Second-order bounds on the dipole moment μ_z of methyllithium

Methyllithium, H₃CLi, has C–Li in that order along the threefold axis z, and one H in the yz plane. It has C–H = 1.11 Å, C–Li = 1.97 Å and ∠HCLi = 113°. Ĥ is the Coulomb Hamiltonian of 8 electrons (4 more are frozen) in 8 orbitals: 3a₁² 1e⁴ 4a₁² of Hartree–Fock (RHF) in cc-pVDZ, and the span of their 4 most occupied MP2 natural virtuals. Its rounded integrals define a finite-basis problem, not the continuum one. Energies are in Eh, with totals counted from E(RHF) = −47.021 Eh. The Fock levels are 3a₁ −0.818 (53% on C), 1e −0.447 (52% on C), 4a₁ −0.284 (78% on C), 5a₁ 0.579, 2e 0.655 (52% on H) and 6a₁ 0.700. Percentages are uncertified weights of orbitals on sets of like atoms and, below, of vectors in excitations i → a of the RHF determinant (only the largest are listed).

ψ is the lowest of 924 ¹A′ states (in Cs), and A is the dipole moment μ_z, Σqz over all charges q, about the centre of nuclear charge (in D). Operators are projected on these states. Enclose ⟨A⟩ in ψ with a width quadratic in the error of the trial states φ: Ritz vectors in the Hartree–Fock determinant's Krylov spaces. A sharp floor under the second level may be used. Bounds are rounded outwards. Widths are taken from the printed bounds; other table entries, intermediate steps and diagnostics use unrounded values.

As exceptions, shares of the width and ratios quoted in the text come from the printed numbers. The bound s on the sine of φ's angle to ψ is rounded up.

The one-electron matrix of A has the rounded eigenvalues −3.1, −0.1, 1.67 (×2), 3.68, 4.02 (×2), 4.4, and the frozen electrons add −11.56. Filling the unrounded ones from either end with 4 pairs gives A₋ = −11.3 ≤ A ≤ A₊ = 20.7. The second ¹A′ level (93% 4a₁ → 2e), rounded down, is β = 0.494. A verified Cholesky factorization of Ĥ − β plus a rank-one term proves that only ψ lies below it (this step needs the whole matrix, and is not timed below). Let E and a be the means in φ, r = (Ĥ − E)φ, σ = ‖r‖ and f = (A − a)φ. By Temple and Eckart, the sine of φ's angle to ψ is at most s = σ/√(σ² + (β − E)²).

For x ⊥ φ, subtracting [Ĥ, |x⟩⟨φ| − |φ⟩⟨x|] from A leaves ⟨A⟩ unchanged since ψ is an eigenstate (the hypervirial theorem). In φ, the mean becomes a′ = a − 2⟨r, x⟩ and the spread ρ = ‖f − Kx‖, where K is Ĥ − E projected off φ. Splitting ψ along and across φ then puts ⟨A⟩ between a′ ∓ 2sρ + s²(A∓ − a′ ∓ 2σ‖x‖), and solving Kx ≈ f removes the term linear in s.

Krylov 6 has E = −0.0830 and σ = 0.007737, so s = 0.007737/√(0.007737² + 0.5770²) ≈ 0.0135. It has a = 5.78318, ‖f‖ = 3.156 and ⟨r, f⟩ = 0.00483. On f, K has mean 0.67101 and root mean square 0.69697, so the best multiple is x = (0.67101/0.69697²) f = 1.38 f, with ρ = 3.156×√(1 − (0.67101/0.69697)²) ≈ 0.853. With x minimizing ρ among m vectors f, Kf, …:
m | ms | ρ | ‖x‖ | a′ | 2sρ | lower | upper
0 | – | 3.16 | 0 | 5.78318 | 0.0846 | 5.69 | 5.88
1 | 1 | 0.853 | 4.36 | 5.76983 | 0.0229 | 5.743 | 5.796
2 | 4 | 0.320 | 4.89 | 5.76898 | 0.00859 | 5.757 | 5.781
4 | 7 | 0.0791 | 5.01 | 5.76922 | 0.00212 | 5.764 | 5.775
8 | 10 | 0.00328 | 5.03 | 5.76939 | 8.79×10⁻⁵ | 5.7662 | 5.7722
16 | 15 | 1.08×10⁻⁵ | 5.03 | 5.76940 | 2.91×10⁻⁷ | 5.7663 | 5.7721

At m = 8 the bounds are 5.76939 − 8.79×10⁻⁵ − 0.000180×(17.07 + 0.078) and 5.76939 + 8.79×10⁻⁵ + 0.000180×(14.93 + 0.078). The two terms in ρ are then 2.9% of the width, against 89% at m = 0. The last x is 59% 4a₁ → 5a₁ and 35% 1e → 2e, and its largest contributions to a′ − a are −0.0086 (1e → 2e) and −0.0027 (4a₁ → 5a₁).

Diagonalization gives 5.76940, from which these errors are counted. Each row uses the first m within 15% of its best width, and the last column divides its width by 0.0806, the distance from RHF's 5.8500 to the uncertified true 5.7694 (A₋ or A₊ marks a bound no better than that):
φ | dimension | σ | s | error of a | of the last a′ | width at m = 0 | m used | lower | upper | relative width
RHF | 1 | 0.391 | 0.621 | 0.081 | 0.0055 | 21 | 2 | −4 | 15 | 240
Krylov 2 | 2 | 0.138 | 0.236 | 0.066 | 0.0027 | 4.9 | 4 | 4.6 | 6.8 | 27
Krylov 4 | 4 | 0.0336 | 0.0583 | 0.032 | 0.00020 | 0.86 | 8 | 5.71 | 5.83 | 1.5
Krylov 6 | 6 | 0.00774 | 0.0135 | 0.014 | −6.5×10⁻⁶ | 0.19 | 8 | 5.7662 | 5.7722 | 0.074
Krylov 8 | 8 | 0.00150 | 0.00260 | 0.0051 | −3.4×10⁻⁸ | 0.033 | 8 | 5.76927 | 5.76952 | 0.0031

From Krylov 2 to Krylov 8, s falls 91-fold, the plain width 150-fold and the corrected one 8800-fold. The RHF value, 5.849968, is first excluded by Krylov 4, and Krylov 8 proves that correlation in this space lowers ⟨A⟩ by 0.08044 to 0.08070 D. ⟨A⟩ is positive, as Krylov 2 is the first to prove. Of the uncertified shift, −0.0806, changes of occupation (chiefly 1e −0.049, 4a₁ −0.031, 5a₁ +0.028, 2e +0.047 and 6a₁ +0.021) supply −0.0326. The other −0.0480 is off-diagonal, A_pq times the density matrix, with its largest terms from 1e–2e (4×1.18×(−0.00920) ≈ −0.043), 3a₁–4a₁ (2×2.24×0.00163 ≈ 0.0073) and 4a₁–5a₁ (2×1.49×(−0.00224) ≈ −0.0067).

Changing C–Li from 1.97 Å, with new orbitals, Krylov 8 gives:
C–Li | RHF | range | s | m | ρ | a′ | lower | upper
1.70 Å | 5.32 | [−10.1, 19.8] | 0.0027 | 8 | 0.0021 | 5.25630 | 5.25618 | 5.25642
2.30 Å | 6.477 | [−12.5, 22.1] | 0.0039 | 8 | 0.0042 | 6.36688 | 6.36656 | 6.36715
2.70 Å | 7.207 | [−14.1, 24] | 0.0080 | 16 | 2.8×10⁻⁵ | 6.9898 | 6.9884 | 6.9909
3.20 Å | 8.095 | [−16.7, 26.3] | 0.022 | 8 | 0.034 | 7.476 | 7.462 | 7.487

So ⟨A⟩ rises at each step from 1.70 Å to 3.20 Å.